Bounds on the spread of a π₂ hole in 1H-indazole

1H-Indazole, C₇H₆N₂, has the SMILES c1ccc2[nH]ncc2c1, whose order numbers its heavy atoms. It is held planar, with these (y, z) in Å: C1 (−0.71, 1.87), C2 (0.71, 1.86), C3 (1.43, 0.68), C4 (0.70, −0.52), N5 (1.08, −1.83), N6 (0.02, −2.69), C7 (−1.06, −1.92), C8 (−0.72, −0.53), C9 (−1.43, 0.68). Hydrogens lie on the outer bisectors, with C–H = 1.09 Å and N–H = 1.01 Å. Ĥ is the Coulomb Hamiltonian of 8 of its 10 valence π electrons (54 electrons in all are frozen) in 8 orbitals: π₂² π₃² π₄² π₅² of Hartree–Fock (RHF) in 6-31G, and the 4 virtual π combinations closest to the STO-3G space. Its rounded integrals define a finite-basis problem, not the continuum one. Energies are in eV, with totals counted from E(RHF) = −377.288 Eh. The Fock levels are π₂ −13.17 (20% each on C1 and C2), π₃ −11.15 (27% on C7), π₄ −8.85 (24% on C8), π₅ −8.38 (23% on C3), π₆ 4.75, π₇ 6.55, π₈ 8.34 (31% on C7) and π₉ 12.51 (21% on C8). Percentages are uncertified weights of orbitals on atoms and, below, of vectors in excitations i → a of the RHF determinant (only the largest are listed).

ψ is the lowest of 1764 ¹A′ states (in Cs). An electron is suddenly removed from π₂. Bound the probability F(t) that the ion is left less than t above ψ, from k Lanczos steps on the normalized hole state. Their diagonal and off-diagonal elements a_k and b_k are fixed by its first 2k energy moments (ψ comes from an untimed, verified diagonalization). Bounds are rounded outwards. Widths are taken from the printed bounds; other table entries, intermediate steps and diagnostics use unrounded values.

The π₂ spin orbital has occupation 0.9825, and its hole spreads over 2352 ²A″ states with mean a₁ = 13.533, against Koopmans' 13.17. The variance, b₁² = 2.859², is 21% π₄ π₅ → π₇, 17% π₄² → π₆ and 11% π₅² → π₆. By Cantelli, F(10) ≤ 2.859²/(2.859² + 3.533²) ≈ 0.396 and F(22) ≥ 8.467²/(2.859² + 8.467²) ≈ 0.897.

With a₂ = 19.673 and b₂ = 5.983, the orthonormal polynomials at t = 16 are p₁ = 2.467/2.859 = 0.8629 and p₂ = (−3.673×0.8629 − 2.859)/5.983 = −1.0076. So a line at 16 can hold at most 1/(1 + 0.8629² + 1.0076²) ≈ 0.363. It does so when the Lanczos matrix is extended to 3×3 with the diagonal element 16 − 5.983×0.8629/(−1.0076) ≈ 21.1, which gives the rounded weights 0.6163 at 11.6, 0.3623 at 16 and 0.0214 at 26.7. By the Chebyshev–Markov–Stieltjes inequalities, its weight below t, without and with that line, encloses the true one: F(16) is in [0.616, 0.979]. No gap is needed.

The chain goes on with (a, b) = (29.4, 7.4), (35.9, 12.3), …, and 32 steps take 62 ms. The table bounds F(t), and its last row the most that any cell of a fine partition of the energy axis can hold:
t | k = 1 | k = 2 | k = 4 | k = 8 | k = 16 | k = 32
10 | [0, 0.396] | [0, 0.207] | [0, 0.024] | [0, 0.003] | [0, 0.001] | [0, 0.001]
12 | [0, 0.777] | [0, 0.752] | [0, 0.750] | [0.006, 0.740] | [0.140, 0.729] | [0.598, 0.723]
13 | [0, 0.967] | [0.025, 0.930] | [0.483, 0.796] | [0.646, 0.757] | [0.715, 0.733] | [0.721, 0.725]
14 | [0.025, 1] | [0.253, 0.955] | [0.643, 0.815] | [0.698, 0.773] | [0.721, 0.746] | [0.722, 0.743]
15 | [0.208, 1] | [0.476, 0.969] | [0.691, 0.845] | [0.714, 0.803] | [0.725, 0.772] | [0.737, 0.755]
16 | [0.426, 1] | [0.616, 0.979] | [0.713, 0.896] | [0.723, 0.862] | [0.736, 0.811] | [0.744, 0.786]
18 | [0.709, 1] | [0.760, 0.995] | [0.766, 0.993] | [0.793, 0.988] | [0.841, 0.978] | [0.885, 0.969]
22 | [0.897, 1] | [0.902, 1] | [0.962, 0.998] | [0.969, 0.996] | [0.977, 0.994] | [0.982, 0.991]
any one line | ≤ 1 | ≤ 0.92 | ≤ 0.77 | ≤ 0.74 | ≤ 0.73 | ≤ 0.73

Diagonalization (uncertified) finds the main lines 0.72 at 11.96 (67% π₂ hole), 0.067 at 17.23 (14% π₃ π₄ → π₆), 0.053 at 17.38 (11% π₃ π₅ → π₆) and 0.028 at 17.61 (9.4% π₃ π₅ → π₆). The widest interval left, at t = 12, is 0.04 eV from the line at 11.96. By k = 32, at least 27% of the π₂ hole is provably outside its strongest line.

For each hole, the same bounds on F at a window's two ends bound the weight in it:
hole | occupation | a₁ | b₁ | k | heaviest Ritz line | window | weight in it
π₂ | 0.983 | 13.53 | 2.86 | 32 | 0.722 at 11.96 | 10 to 14 | [0.722, 0.743]
π₃ | 0.976 | 11.61 | 2.65 | 32 | 0.897 at 10.81 | 9 to 13 | [0.896, 0.898]
π₄ | 0.964 | 9.54 | 2.88 | 32 | 0.925 at 8.86 | 7 to 11 | [0.938, 0.939]
π₅ | 0.961 | 9.10 | 2.97 | 32 | 0.930 at 8.40 | 6 to 10 | [0.941, 0.942]